Ground state of a quantum tree with three Dirichlet ends

The wires are BC, BE, CD, DG, FH, HI, DO, FO of length 1; AB, CF, HO of length 2. On each, the Hamiltonian is −d²/dx². At an end marked O, ψ = 0. At the vertices A to I, ψ is continuous and its outgoing slopes add up to zero. Bound the lowest level λ₁.

Bounds are rounded outwards (lower ones down, upper ones up), and the tabulated energies are rounded up. Gaps come from the printed bounds.

The total length is 14, and cutting AB, BC, BE, DG or HI would isolate a part from O, so rearrangement onto an interval with one free end gives λ₁ ≥ π²/784 ≥ 0.0125.

The torsion function w solves −w″ = 1. Its vertex values, named after the vertices, obey Σ(own − neighbour's)/ℓ = Σℓ/2, summed over a vertex's wires, of lengths ℓ:

A − B = 2
−A + 5B − 2C − 2E = 4
−2B + 5C − 2D − F = 4
−2C + 6D − 2G = 3
−2B + 2E = 1
−C + 5F − 2H = 4
−2D + 2G = 1
−2F + 5H − 2I = 4
−2H + 2I = 1

So (A, B, C, D, E, F, G, H, I) = (539, 463, 330, 203, 482, 166, 222, 174, 193)/38.

wire | ℓ | w, with x from the first end | maximum | ∫w | ∫w²
AB | 2 | 539/38 − x²/2 | 539/38 at A | 27.035 | 366.16
BC | 1 | 463/38 − 3x − x²/2 | 463/38 at B | 10.518 | 111.64
BE | 1 | 463/38 + x − x²/2 | 241/19 at E | 12.518 | 156.71
CD | 1 | 165/19 − 54x/19 − x²/2 | 165/19 at C | 7.096 | 51.29
CF | 2 | 165/19 − 22x/19 − x²/2 | 165/19 at C | 13.719 | 97.26
DG | 1 | 203/38 + x − x²/2 | 111/19 at G | 5.675 | 32.23
FH | 1 | 83/19 + 27x/38 − x²/2 | 4.621 at x = 27/38 | 4.557 | 20.77
HI | 1 | 87/19 + x − x²/2 | 193/38 at I | 4.912 | 24.15
DO | 1 | 203/38 − 92x/19 − x²/2 | 203/38 at D | 2.754 | 9.97
FO | 1 | 83/19 − 147x/38 − x²/2 | 83/19 at F | 2.268 | 6.73
HO | 2 | 87/19 − 49x/38 − x²/2 | 87/19 at H | 5.246 | 17.30

For a positive function, the least value of −w″/w is a lower bound (Barta), so λ₁ ≥ 1/max w ≥ 0.07050. As a trial state, w gives λ₁ ≤ ∫w/∫w² ≈ 96.30/894.2, at most 0.1077.

A bound on λ₂ comes from the trace of the Green function. Between vertices it is the inverse R of the conductance matrix, and 19R has the lower triangle

A: 79
B: 41 41
C: 22 22 22
D: 11 11 11 15
E: 41 41 22 11 60
F: 6 6 6 3 6 12
G: 11 11 11 15 11 3 34
H: 4 4 4 2 4 8 2 18
I: 4 4 4 2 4 8 2 18 37

Setting ψ = 0 at all vertices lowers no level, and reduces Σ1/λₙ by T = Σℓ(Rᵤᵤ + Rᵤᵥ + Rᵥᵥ)/3 = (322 + 85 + 142 + 48 + 80 + 64 + 38 + 73 + 15 + 12 + 36)/57 = 305/19. It leaves the lowest levels π²/4 and π²/4. So 1/λ₁ ≤ T + 4/π², or λ₁ ≥ 0.06076, and 1/λ₂ ≤ T + 8/π² − 1/0.1077, or λ₂ ≥ 0.131.

The energy of w is 96.30/894.2 ≈ 0.1077, and its variance is 14/894.2 − 0.1077² ≈ 0.00406. Temple's bound is 0.1077 − 0.00406/(0.131 − 0.1077), which leaves nothing. Each further step solves −v″ = w and replaces w by v. The table gives its energy and variance, and Temple's bound both with λ₂ ≥ 0.131 and with λ₂ ≥ 0.378, which an exact count of levels proves.

step | upper | variance | lower, with 0.131 | with 0.378 | smaller gap/upper | time so far
1 | 0.1077 | 0.00406 | no bound | 0.0926 | 14% | <1 ms
2 | 0.099025 | 0.0001732 | 0.09360 | 0.09840 | 0.63% | 2 ms
3 | 0.098459 | 1.1423×10⁻⁵ | 0.098107 | 0.098418 | 0.042% | 3 ms
4 | 0.09842117 | 7.65×10⁻⁷ | 0.0983976 | 0.0984184 | 0.0028% | 5 ms